Envelope bounds from Coulomb and oscillator tangents

(a) A particle in three dimensions has H = −∇² + V with V = (1/2) ln r − 4/(r + 1) (ħ²/2m = 1). E(n, ℓ) is the level with n radial nodes and angular momentum ℓ. Enclose E(0, 0), E(0, 1) and E(1, 5).
(b) As in (a), with V = 2 ln r − 4/(r + 1).
(c) As in (a), with V = 8 ln r − 4/(r + 1).

Bounds are rounded outwards (lower ones down, upper ones up). Percentage gaps come from the rounded numbers as printed.

(a) Here V′ = 1/(2r) + 4/(r + 1)², and
  (r²V′)′ = 8r/(r + 1)³ + 1/2 ≥ 0
  (V′/r)′ = −4(3r + 1)/(r²(r + 1)³) − 1/r³ ≤ 0
So V is convex in −1/r and concave in r². It lies above each tangent A − Z/r, with levels A − Z²/(2n + 2ℓ + 2)², and below each tangent B + ω²r², with levels B + ω(4n + 2ℓ + 3).

E(0, 0). The best Coulomb contact solves r³V′ = 2, near r = 1.16. At r = 5/4, Z = r²V′ = 1205/648 and A = V + rV′ = ln(5/4)/2 − 47/162, so E ≥ ln(5/4)/2 − 47/162 − (1205/1296)² > −1.044. For the oscillator r³V′ = 9/2 near 1.78. At r = 2, ω² = V′/(2r) = 25/144 and B = V − rV′/2 = (1/2) ln 2 − 73/36, so E ≤ (1/2) ln 2 − 73/36 + 3√(25/144) = (1/2) ln 2 − 7/9 < −0.431.

E(0, 1). The best Coulomb contact solves r³V′ = 8, near r = 2.46. At r = 5/2, Z = r²V′ = 645/196 and A = V + rV′ = 17/98 + ln(5/2)/2, so E ≥ 17/98 + ln(5/2)/2 − (645/784)² > −0.046. For the oscillator r³V′ = 25/2 near 3.19. At r = 3, ω² = V′/(2r) = 5/72 and B = V − rV′/2 = (1/2) ln 3 − 13/8, so E ≤ (1/2) ln 3 − 13/8 + 5√(5/72) < 0.242.

E(1, 5). The best Coulomb contact solves r³V′ = 98, near r = 11.0. At r = 11, Z = r²V′ = 319/36 and A = V + rV′ = 17/36 + (1/2) ln 11, so E ≥ 17/36 + (1/2) ln 11 − (319/504)² > 1.270. For the oscillator r³V′ = 289/2 near 13.9. At r = 14, ω² = V′/(2r) = 337/176400 and B = V − rV′/2 = (1/2) ln 14 − 577/900, so E ≤ (1/2) ln 14 − 577/900 + 17√(337/176400) < 1.422.

The bounds, and their gap as a share of the state's kinetic energy, are
level | lower | upper | numerical (uncertified) | kinetic energy (uncertified) | gap
E(0, 0) | −1.044 | −0.431 | −0.7568 | 0.703 | 87%
E(0, 1) | −0.046 | 0.242 | 0.0591 | 0.632 | 46%
E(1, 5) | 1.270 | 1.422 | 1.3220 | 0.397 | 38%

(b) Here V′ = 2/r + 4/(r + 1)², and
  (r²V′)′ = 8r/(r + 1)³ + 2 ≥ 0
  (V′/r)′ = −4(3r + 1)/(r²(r + 1)³) − 4/r³ ≤ 0
So V is convex in −1/r and concave in r².

E(0, 0). The best Coulomb contact solves r³V′ = 2, near r = 0.818. At r = 3/4, Z = r²V′ = 219/98 and A = V + rV′ = 34/49 + 2 ln(3/4), so E ≥ 34/49 + 2 ln(3/4) − (219/196)² > −1.13. For the oscillator r³V′ = 9/2 near 1.23. At r = 4/3, ω² = V′/(2r) = 657/784 and B = V − rV′/2 = 2 ln(4/3) − 157/49, so E ≤ 2 ln(4/3) − 157/49 + 3√(657/784) < 0.12.

E(0, 1). The best Coulomb contact solves r³V′ = 8, near r = 1.65. At r = 5/3, Z = r²V′ = 235/48 and A = V + rV′ = 23/16 + 2 ln(5/3), so E ≥ 23/16 + 2 ln(5/3) − (235/192)² > 0.96. For the oscillator r³V′ = 25/2 near 2.08. At r = 2, ω² = V′/(2r) = 13/36 and B = V − rV′/2 = 2 ln 2 − 25/9, so E ≤ 2 ln 2 − 25/9 + 5√(13/36) < 1.62.

E(1, 5). The best Coulomb contact solves r³V′ = 98, near r = 6.29. At r = 6, Z = r²V′ = 732/49 and A = V + rV′ = 94/49 + 2 ln 6, so E ≥ 94/49 + 2 ln 6 − (366/343)² > 4.36. For the oscillator r³V′ = 289/2 near 7.75. At r = 8, ω² = V′/(2r) = 97/5184 and B = V − rV′/2 = 2 ln 8 − 133/81, so E ≤ 2 ln 8 − 133/81 + 17√(97/5184) < 4.85.

The bounds, and their gap as a share of the state's kinetic energy, are
level | lower | upper | numerical (uncertified) | kinetic energy (uncertified) | gap
E(0, 0) | −1.13 | 0.12 | −0.508 | 1.47 | 85%
E(0, 1) | 0.96 | 1.62 | 1.240 | 1.44 | 46%
E(1, 5) | 4.36 | 4.85 | 4.561 | 1.23 | 40%

(c) Here V′ = 8/r + 4/(r + 1)², and
  (r²V′)′ = 8r/(r + 1)³ + 8 ≥ 0
  (V′/r)′ = −4(3r + 1)/(r²(r + 1)³) − 16/r³ ≤ 0
So V is convex in −1/r and concave in r².

E(0, 0). The best Coulomb contact solves r³V′ = 2, near r = 0.475. At r = 1/2, Z = r²V′ = 40/9 and A = V + rV′ = 56/9 − 8 ln 2, so E ≥ 56/9 − 8 ln 2 − (20/9)² = 104/81 − 8 ln 2 > −4.27. For the oscillator r³V′ = 9/2 near 0.708. At r = 2/3, ω² = V′/(2r) = 252/25 and B = V − rV′/2 = 8 ln(2/3) − 172/25, so E ≤ 8 ln(2/3) − 172/25 + 3√(252/25) < −0.59.

E(0, 1). The best Coulomb contact solves r³V′ = 8, near r = 0.943. At r = 1, Z = r²V′ = 9 and A = V + rV′ = 7, so E ≥ 7 − (9/4)² = 31/16 > 1.93. For the oscillator r³V′ = 25/2 near 1.18. At r = 4/3, ω² = V′/(2r) = 495/196 and B = V − rV′/2 = 8 ln(4/3) − 304/49, so E ≤ 8 ln(4/3) − 304/49 + 5√(495/196) < 4.05.

E(1, 5). The best Coulomb contact solves r³V′ = 98, near r = 3.35. At r = 7/2, Z = r²V′ = 2464/81 and A = V + rV′ = 632/81 + 8 ln(7/2), so E ≥ 632/81 + 8 ln(7/2) − (176/81)² > 13.10. For the oscillator r³V′ = 289/2 near 4.09. At r = 4, ω² = V′/(2r) = 27/100 and B = V − rV′/2 = 8 ln 4 − 128/25, so E ≤ 8 ln 4 − 128/25 + 17√(27/100) < 14.81.

The bounds, and their gap as a share of the state's kinetic energy, are
level | lower | upper | numerical (uncertified) | kinetic energy (uncertified) | gap
E(0, 0) | −4.27 | −0.59 | −2.437 | 4.44 | 83%
E(0, 1) | 1.93 | 4.05 | 2.884 | 4.48 | 47%
E(1, 5) | 13.10 | 14.81 | 13.861 | 4.33 | 39%